Ground-state phase diagram of the Ising model on the three-layer fcc(100) film

The infinite three-layer fcc(100) film consists of the integer points (x, y, z) with x + y + z even and z = 0, 2 (type A) or 1 (type B), with metric R² = x² + y² + z². Each site has a spin σ = ±1, and H = Σ J σᵢσⱼ, counting each pair once, with couplings labelled by symmetry class.

class | R² | example | pairs per site
1 | 2 | (0,0,0) to (1,0,1), A–B | 8/3
1′ | 2 | (0,0,0) to (1,1,0), A–A | 4/3
1″ | 2 | (1,0,1) to (0,1,1), B–B | 2/3
3′ | 6 | (0,0,0) to (1,1,2), A–A | 4/3

Bound the ground-state energy per site, E₀, for all real J₁, J₁′, J₁″ and J₃′.

With spatial averages C = ⟨σᵢσⱼ⟩, the energy per site is E = (8/3)J₁C₁ + (4/3)J₁′C₁′ + (2/3)J₁″C₁″ + (4/3)J₃′C₃′. An inequality that holds in every state of a small cluster can be averaged over all the cluster's symmetry images. That makes it a linear constraint on these moments in any configuration, periodic or not. Below, a, b, c, … are the values on a cluster's sites, in order, and brackets give the classes of their pairs.

On the triangle a (0,0,0), b (1,0,1), c (1,1,2) [ab, bc in class 1; ac in 3′], ⟨(a−b+c)²⟩ = 3 − 4C₁ + 2C₃′ ≥ 1, as the sum is odd, so L₁ = 1 − 2C₁ + C₃′ ≥ 0.
On the equilateral triangle a (0,0,0), b (1,0,1), c (0,1,1) [ab, ac in 1; bc in 1″], (b+c−a)² ≥ 1 gives L₂ = 1 − 2C₁ + C₁″ ≥ 0.
On (0,0,0), (1,1,0), (1,0,1) [ac, bc in 1; ab in 1′], (a+b−c)² ≥ 1 gives L₃ = 1 − 2C₁ + C₁′ ≥ 0.
On the sites of L₁, (a+b+c)² ≥ 1 gives L₄ = 1 + 2C₁ + C₃′ ≥ 0.
On the sites of L₂, (a+b+c)² ≥ 1 gives L₅ = 1 + 2C₁ + C₁″ ≥ 0.
On the sites of L₃, (a+b+c)² ≥ 1 gives L₆ = 1 + 2C₁ + C₁′ ≥ 0.

These, with the obvious 1 − C₁′ ≥ 0, 1 − C₁″ ≥ 0 and 1 − C₃′ ≥ 0, enclose a polytope with 9 vertices. As E is linear, its least value at a vertex bounds E₀ from below.

vertex | k with Lₖ = 0 | C₁ | C₁′ | C₁″ | C₃′ | E
I | 1, 2, 3 | 1 | 1 | 1 | 1 | (8J₁ + 4J₁′ + 2J₁″ + 4J₃′)/3
II | 1, 4 | 0 | 1 | 1 | −1 | (4J₁′ + 2J₁″ − 4J₃′)/3
III | 4, 5, 6 | −1 | 1 | 1 | 1 | (4J₁′ + 2J₁″ + 4J₃′ − 8J₁)/3
IV | 2, 5 | 0 | 1 | −1 | 1 | (4J₁′ − 2J₁″ + 4J₃′)/3
V | 1, 2, 4, 5 | 0 | 1 | −1 | −1 | (4J₁′ − 2J₁″ − 4J₃′)/3
VI | 3, 6 | 0 | −1 | 1 | 1 | (2J₁″ + 4J₃′ − 4J₁′)/3
VII | 1, 3, 4, 6 | 0 | −1 | 1 | −1 | (2J₁″ − 4J₁′ − 4J₃′)/3
VIII | 2, 3, 5, 6 | 0 | −1 | −1 | 1 | (4J₃′ − 4J₁′ − 2J₁″)/3
IX | 1, 2, 3, 4, 5, 6 | 0 | −1 | −1 | −1 | (−4J₁′ − 2J₁″ − 4J₃′)/3

Periodic structures realize these:
I: σ = +1 everywhere.
II: σ = −1 only at (0,0,0), with periods (1,1,0), (1,−1,0) (3-site cell).
III: σ = −1 on type A and σ = +1 on type B.
IV: σ = +1 only where 2x + z ≡ 1 mod 4 (6-site cell).
V: σ = −1 only at (1,0,1), (0,0,2), (1,1,2), with periods (2,0,0), (0,2,0) (6-site cell).
VI: σ = +1 only where 2x + z ≡ 0 mod 4 (6-site cell).
VII: σ = −1 only at (0,0,0), (0,0,2), with periods (2,0,0), (0,2,0) (6-site cell).
VIII: σ = −1 only where 2x + z ≡ 0, 1 mod 4 (6-site cell).
IX: σ = −1 only where y ≡ 0 mod 2 (6-site cell).

As all 9 are realized, the bound is always exact. A realized vertex is a ground state wherever no adjacent vertex (in brackets) is lower, for example:
VII: J₁ + J₁′ + J₃′ ≥ 0 (I), J₁′ ≥ 0 (II), J₁′ + J₃′ ≥ J₁ (III), J₃′ ≥ 0 (VI), J₁″ ≤ 0 (IX).
VIII: 2J₁ + 2J₁′ + J₁″ ≥ 0 (I), 2J₁′ + J₁″ ≥ 2J₁ (III), J₁′ ≥ 0 (IV), J₁″ ≥ 0 (VI), J₃′ ≤ 0 (IX).
IX: 2J₁ + 2J₁′ + J₁″ + 2J₃′ ≥ 0 (I), 2J₁′ + J₁″ + 2J₃′ ≥ 2J₁ (III), J₁′ ≥ 0 (V), J₁″ ≥ 0 (VII), J₃′ ≥ 0 (VIII).

The last table starts from the box in which each moment has its own range, and admits the Lₖ by cluster size. It counts the region's vertices and those that a structure realizes. The searches whose results were kept took 0.6 s.

inequalities | vertices | realized | relative volume
none | 16 | 2 | 4.00
up to 3 sites | 9 | 9 | 1.00